The hyperfine ground state of an organic radical with 12 nuclei

A spin 1/2, S₁, has H = Σ A S₁·I (model values, MHz) with 2 × ¹⁹F (I = 1/2, A = 12), 4 × ¹H (I = 1/2, A = 8) and 6 × ²H (I = 1, A = −30). Bound the lowest energy E₀.

Bounds are rounded outwards (lower ones down, upper ones up), term by term in the sums for δ. Errors come from the printed bounds.

E₀ is at least the sum of the minima of H's parts, and for spins a ≤ b a dot product lies between −a(b+1) and ab. Nucleus by nucleus, E₀ ≥ −2×12×(1/2)×(1/2 + 1) − 4×8×(1/2)×(1/2 + 1) − 6×30×(1/2)×1 = −132.

Call the groups' total spins S₂ to S₄. A star of bonds has no sign problem, so by Perron–Frobenius the ground state has each at its largest size, K = 2×1/2 = 1 for S₂, 4×1/2 = 2 for S₃ and 6×1 = 6 for S₄. Lieb–Mattis gives its total spin, S = |1 + 2 − 6 − 1/2| = 7/2. The collinear state gives E₀ ≤ −(1/2)×(12×1 + 8×2 + 30×6) = −104, and group by group E₀ ≥ −12×(1/2)×(1 + 1) − 8×(1/2)×(2 + 1) − 30×(1/2)×6 = −114.

Slice the couplings into nested layers, each with one coupling to a sum of spins S(…):
  4 S₁·S₂ ≥ −4×(1/2)×(1 + 1) = −4
  8 S₁·S(2,3) ≥ −8×(1/2)×(3 + 1) = −16
  −30 S₁·S₄ ≥ −30×(1/2)×6 = −90
So E₀ ≥ −110.

The negative couplings give at least −90, and the positive ones can be treated better. For spin 1/2 and A > 0 the ground state has every group up and the central spin down, mixed with single flip-flops. Its energy is −ΣAK/2 − δ, where the secular equation reads δ = Σ A²K/(2ΣAK + 2δ − A). Here 2ΣAK = 56 and A²K = 12²×1 = 144, 8²×2 = 128. The right side falls with δ, so upper and lower bounds alternate, starting from half the largest A:
  δ ≤ 6 gives δ ≥ 144/56 + 128/60 ≥ 2.571 + 2.133 = 4.704
  δ ≥ 4.704 gives δ ≤ 144/53.408 + 128/57.408 ≤ 2.697 + 2.23 = 4.927
  δ ≤ 4.927 gives δ ≥ 144/53.854 + 128/57.854 ≥ 2.6738 + 2.2124 = 4.8862
  δ ≥ 4.8862 gives δ ≤ 144/53.7724 + 128/57.7724 ≤ 2.678 + 2.2156 = 4.8936
So E₀ ≥ −90 − (56/4 + 4.8936) = −108.8936.

From above, couple spins of sizes a and b to c (a ⊗ b → c), step by step. In a coupled state Sᵢ acts as gᵢS(X) (projection theorem), with g = 1 at first. Joining X to Y adds the energy G times the product S(X)·S(Y), where G = Σ A gᵢgⱼ over the bonds between them:
  Align S(1,4) to 13/2: g = 1/13 for spin 1/2 and 12/13 for spin 6, inner bonds −30×3 = −90.
  Align S(2,3) to 3: g = 1/3 for spin 1 and 2/3 for spin 2.
  S(1,4) with S(2,3), 13/2 ⊗ 3 → 7/2: product (15.75 − 48.75 − 12)/2 = −22.5, G = 12×(1/13)×(1/3) + 8×(1/13)×(2/3) = 28/39, energy −210/13.
So E₀ ≤ −90 − 210/13 = −1380/13, with S = 7/2.

Diagonalizing 29 states certifies −106.521 ≤ E₀ ≤ −106.520 MHz. Measured from the upper end, and relative to the 2.52 that it gains below the collinear state, the errors are 1011% for nuclei, 297% for groups, 138% for layers, 94% for δ and 15% for the coupled state. At total Sᶻ = 7/2, ⟨Sᶻ⟩ ≈ 0.431 for S₁, −0.777 for S₂, −1.554 for S₃ and 5.400 for S₄.